Three strictly correlated electrons in a dot of 11 squares

In the continuous plane, the density ρ is constant on unit squares, listed with their lowest corners: A (1,0) 0.3, B (2,0) 0.55, C (0,1) 0.15, D (1,1) 0.3, E (2,1) 0.6, F (3,1) 0.3, G (0,2) 0.1, H (1,2) 0.2, J (2,2) 0.25, K (3,2) 0.15, L (2,3) 0.1. Pairs at distance d repel with w = 1/d. V is the least mean repulsion of any plan, a joint distribution of the 3 positions with density ρ.

Bounds on V are rounded outwards (lower ones down, upper ones up). Gaps come from the printed numbers.

With ∫rρ = (6.65, 4.55) and ∫r²ρ = 26.10, the mean d² of a pair is at most (26.10 − 64.93/3) ≈ 4.46, which would need a fixed centre of mass. As w is falling and convex in d², V ≥ 1.420.

A plan on cell centres becomes a continuous one, with the same distances, when all particles slide together across their cells. This one gives V ≤ 1.811:
probability | cells | d² | repulsion, rounded
0.05 | AEH | 2, 4, 2 | 0.707 + 0.500 + 0.707 = 1.914
0.15 | AEK | 2, 8, 2 | 0.707 + 0.354 + 0.707 = 1.768
0.1 | AEL | 2, 10, 4 | 0.707 + 0.316 + 0.500 = 1.523
0.05 | BDF | 2, 2, 4 | 0.707 + 0.707 + 0.500 = 1.914
0.25 | BDJ | 2, 4, 2 | 0.707 + 0.500 + 0.707 = 1.914
0.1 | BEG | 1, 8, 5 | 1.000 + 0.354 + 0.447 = 1.801
0.05 | BEH | 1, 5, 2 | 1.000 + 0.447 + 0.707 = 2.154
0.1 | BFH | 2, 5, 5 | 0.707 + 0.447 + 0.447 = 1.601
0.15 | CEF | 4, 9, 1 | 0.500 + 0.333 + 1.000 = 1.833

For a lower bound, take any plan and round each coordinate up or down at random, independently and without bias, to a mesh of spacing h. That adds a variance of h²/6 on average, so if w″ ≤ κ the repulsion rises by at most κh²/6 for each pair and axis, or κh² in all. Lowering 1/d to (3c² − d²)/(2c³) for d < c makes κ = 2/c³. Whatever the plan, each cell's weight goes equally to its corners, giving node occupations m. So for any potential u on the nodes, the rounded plan costs at least the mesh bound, Σmu + min(repulsion − Σu), minimized over all their configurations. For h = 1 and c = 2.1, with an optimal u rounded:
y = 0, x = 1, 2, 3: m = 0.075, 0.2125, 0.1375; u = 0.187, 0.332, 0.29
y = 1, x = 0, 1, 2, 3, 4: m = 0.0375, 0.1875, 0.4375, 0.3625, 0.075; u = 0.079, 0.369, 0.583, 0.537, 0.278
y = 2, x = 0, 1, 2, 3, 4: m = 0.0625, 0.1875, 0.3375, 0.325, 0.1125; u = 0.079, 0.367, 0.58, 0.535, 0.276
y = 3, x = 0, 1, 2, 3, 4: m = 0.025, 0.075, 0.1375, 0.125, 0.0375; u = 0, 0.183, 0.327, 0.285, 0.098
y = 4, x = 2, 3: m = 0.025, 0.025; u = 0.031, 0.023
Rounded down, Σmu is 1.2409 and the minimum is 0.1573, with particles at (2, 1), (2, 1) and (4, 3).

Finer meshes, with upper bounds from sliding plans across cells of side h (the best of which stands for V in gap/V), give
h | nodes | c | mesh bound | κh², rounded up | V ≥ | V ≤ | gap/V | time
1 | 20 | 2.1 | 1.398 | 0.216 | 1.182 | 1.811 | 39% | 0.03 s
1/2 | 61 | 1.8 | 1.514 | 0.086 | 1.428 | 1.649 | 14% | 0.06 s
1/3 | 124 | 1.6 | 1.562 | 0.055 | 1.507 | 1.626 | 7.4% | 0.4 s
1/4 | 209 | 1.6 | 1.566 | 0.031 | 1.535 | 1.619 | 5.2% | 1 s
1/6 | 445 | 1.5 | 1.585 | 0.017 | 1.568 | 1.614 | 2.9% | 13 s

Averages over the finest plan (uncertified):
one electron in | the others' centre | nearest neighbour
A, around (1.5, 0.5) | (2.6, 2.0) | 1.6
B, around (2.5, 0.5) | (2.1, 1.9) | 1.5
C, around (0.5, 1.5) | (2.7, 1.4) | 2.0
D, around (1.5, 1.5) | (2.8, 1.6) | 1.5
E, around (2.5, 1.5) | (2.0, 1.5) | 1.5
F, around (3.5, 1.5) | (1.8, 1.5) | 1.6
G, around (0.5, 2.5) | (2.6, 1.2) | 2.2
H, around (1.5, 2.5) | (2.6, 1.1) | 1.7
J, around (2.5, 2.5) | (2.0, 1.0) | 1.6
K, around (3.5, 2.5) | (2.0, 1.1) | 1.8
L, around (2.5, 3.5) | (2.2, 1.0) | 2.2